Effective mass along ∇z from the ground state's density, in a rhombohedral lattice with space group R3̄c

In the infinite continuum, H = −∇² + (∇²√ρ)/√ρ has ground state √ρ, where

ρ = 1 − 0.08 C₁ − 0.25 C₂
C₁ = cos(x + 4z) + cos(y − 4z) + cos(x − y − 4z)
C₂ = [sin(2x − y) − sin(x − 2y) − sin(x + y)] sin 3z

The coordinates are the phases of the reciprocal basis vectors, in which ∇² = ∂x² + ∂x∂y + ∂y² + 0.1∂z². For small k along ∇z the lowest band is φ|k|². Bound φ = m/m*, which is also a mean-field condensate's superfluid fraction at this density.

Bounds are rounded outwards (lower ones down, upper ones up). Percentages come from the printed numbers.

For periodic u, the state √ρ exp(iκ(z + u)) has energy κ²J, where J = ⟨ρ|∇(z + u)|²⟩ is a mean over the cell. The best u is exact to order κ², so φ = min J/0.1. Subdividing the cell proves 0.34 ≤ ρ ≤ 1.66, so φ ≥ 0.34. By Cauchy–Schwarz, any conserved current also gives a lower bound. A uniform one gives φ ≥ 1/⟨1/ρ⟩ ≥ 0.93, and straight streamlines (Leggett) the mean of each line's harmonic mean, φ ≥ 0.93. At fixed z, ρ averages to 1, so no u(z) improves on φ ≤ 1.

Any u has a residual r = ∇·ρ∇(z + u), and correcting it would lower J by exactly ⟨r (−∇·ρ∇)⁻¹ r⟩. Replacing ρ there by its extremes puts the minimum between J − R/0.34 and J − R/1.66, where R = ⟨r (−∇²)⁻¹ r⟩. These eleven waves are needed, with −∇²f = tf:

wave | t | mean square
f₁ = sin(x + 4z) − sin(y − 4z) − sin(x − y − 4z) | 2.6 | 3/2
f₂ = [sin(2x − y) − sin(x − 2y) − sin(x + y)] cos 3z | 3.9 | 3/4
f₃ = sin 6z | 3.6 | 1/2
f₄ = [cos(2x − y) + cos(x − 2y) + cos(x + y)] sin 6z | 6.6 | 3/4
f₅ = sin(3x − 2y − z) + sin(3x − y + z) − sin(2x − 3y − z) − sin(2x + y + z) − sin(x − 3y + z) − sin(x + 2y − z) | 7.1 | 3
f₆ = sin(x − 8z) − sin(y + 8z) − sin(x − y + 8z) | 7.4 | 3/2
f₇ = sin(2x + 8z) − sin(2y − 8z) − sin(2x − 2y − 8z) | 10.4 | 3/2
f₈ = sin(3x − 2y − 7z) + sin(3x − y + 7z) − sin(2x − 3y − 7z) − sin(2x + y + 7z) − sin(x − 3y + 7z) − sin(x + 2y − 7z) | 11.9 | 3
f₉ = sin(3x + 6z) − sin(3y − 6z) − sin(3x − 3y − 6z) | 12.6 | 3/2
f₁₀ = sin(3x − 6z) − sin(3y + 6z) − sin(3x − 3y + 6z) | 12.6 | 3/2
f₁₁ = [cos(4x − 2y) + cos(2x − 4y) + cos(2x + 2y)] sin 6z | 15.6 | 3/4

∇z·∇C₁ = −0.4 f₁ and ∇z·∇C₂ = 0.3 f₂. So u = 0 has r = 0.032 f₁ − 0.075 f₂ and R = 0.032²×(3/2)/2.6 + 0.075²×(3/4)/3.9 ≈ 0.0016725, giving 0.950 ≤ φ ≤ 0.990. Next vary u in f₁ and f₂.

−∇·(C₁∇f₁) = −(37/10) f₆ + (13/5) f₇
−∇·(C₂∇f₁) = (29/40) f₅ − (53/40) f₈
−∇·(C₁∇f₂) = (21/20) f₅ + (33/20) f₈
−∇·(C₂∇f₂) = (27/20) f₃ − (33/20) f₄ + (63/40) f₉ − (63/40) f₁₀ − (39/20) f₁₁

With coefficients c₁ and c₂, J = 0.1 − 0.096 c₁ + 0.1125 c₂ + 3.9 c₁² + 2.925 c₂². Near its minimum, u = 0.012 f₁ − 0.019 f₂ has J ≈ 0.09833 and
r = 0.0008 f₁ − 0.0009 f₂ − 0.0064125 f₃ + 0.0078375 f₄ + 0.000579 f₅ − 0.003552 f₆ + 0.002496 f₇ − 0.006483 f₈ − 0.00748125 f₉ + 0.00748125 f₁₀ + 0.0092625 f₁₁.
Then R ≈ 4.49×10⁻⁵ (its largest parts being 24% from f₈, 16% from f₄ and 15% from f₉), so 0.9819 ≤ φ ≤ 0.9831. The best u has the symmetry of ∇z·∇ρ, and all such waves up to a cutoff give:

symmetrized waves in u | J/0.1 ≤ | φ ≥ | φ ≤ | width/(1 − φ) | time
4 with t ≤ 3.9 | 0.98322 | 0.98203 | 0.98298 | 5.5% | 1 ms
10 with t ≤ 7.4 | 0.98312 | 0.98220 | 0.98293 | 4.2% | 0.9 ms
23 with t ≤ 13.4 | 0.98284 | 0.98265 | 0.98280 | 0.87% | 1 ms
51 with t ≤ 23.9 | 0.982775 | 0.982751 | 0.982770 | 0.11% | 2 ms
114 with t ≤ 41.4 | 0.98276560 | 0.98276436 | 0.98276534 | 0.0057% | 2 ms
251 with t ≤ 70.4 | 0.98276507 | 0.98276502 | 0.98276507 | 0.00029% | 8 ms

So 1.01753718 ≤ m*/m ≤ 1.01753724. Second order in ρ − 1 gives 1 − 0.0016725/0.1, which is provably too high, by about 3.0% of 1 − φ. Along ∇x, φ lies in [0.9792, 0.9793], so that direction is heavier.

Changing the modulation gives:

ρ | second order | certified φ
1 − 0.04 C₁ − 0.125 C₂ | 0.9958 | [0.9957, 0.9958]
1 − 0.25 C₂ | 0.9892 | [0.9888, 0.9889]
1 − 0.08 C₁ | 0.9941 | [0.9940, 0.9941]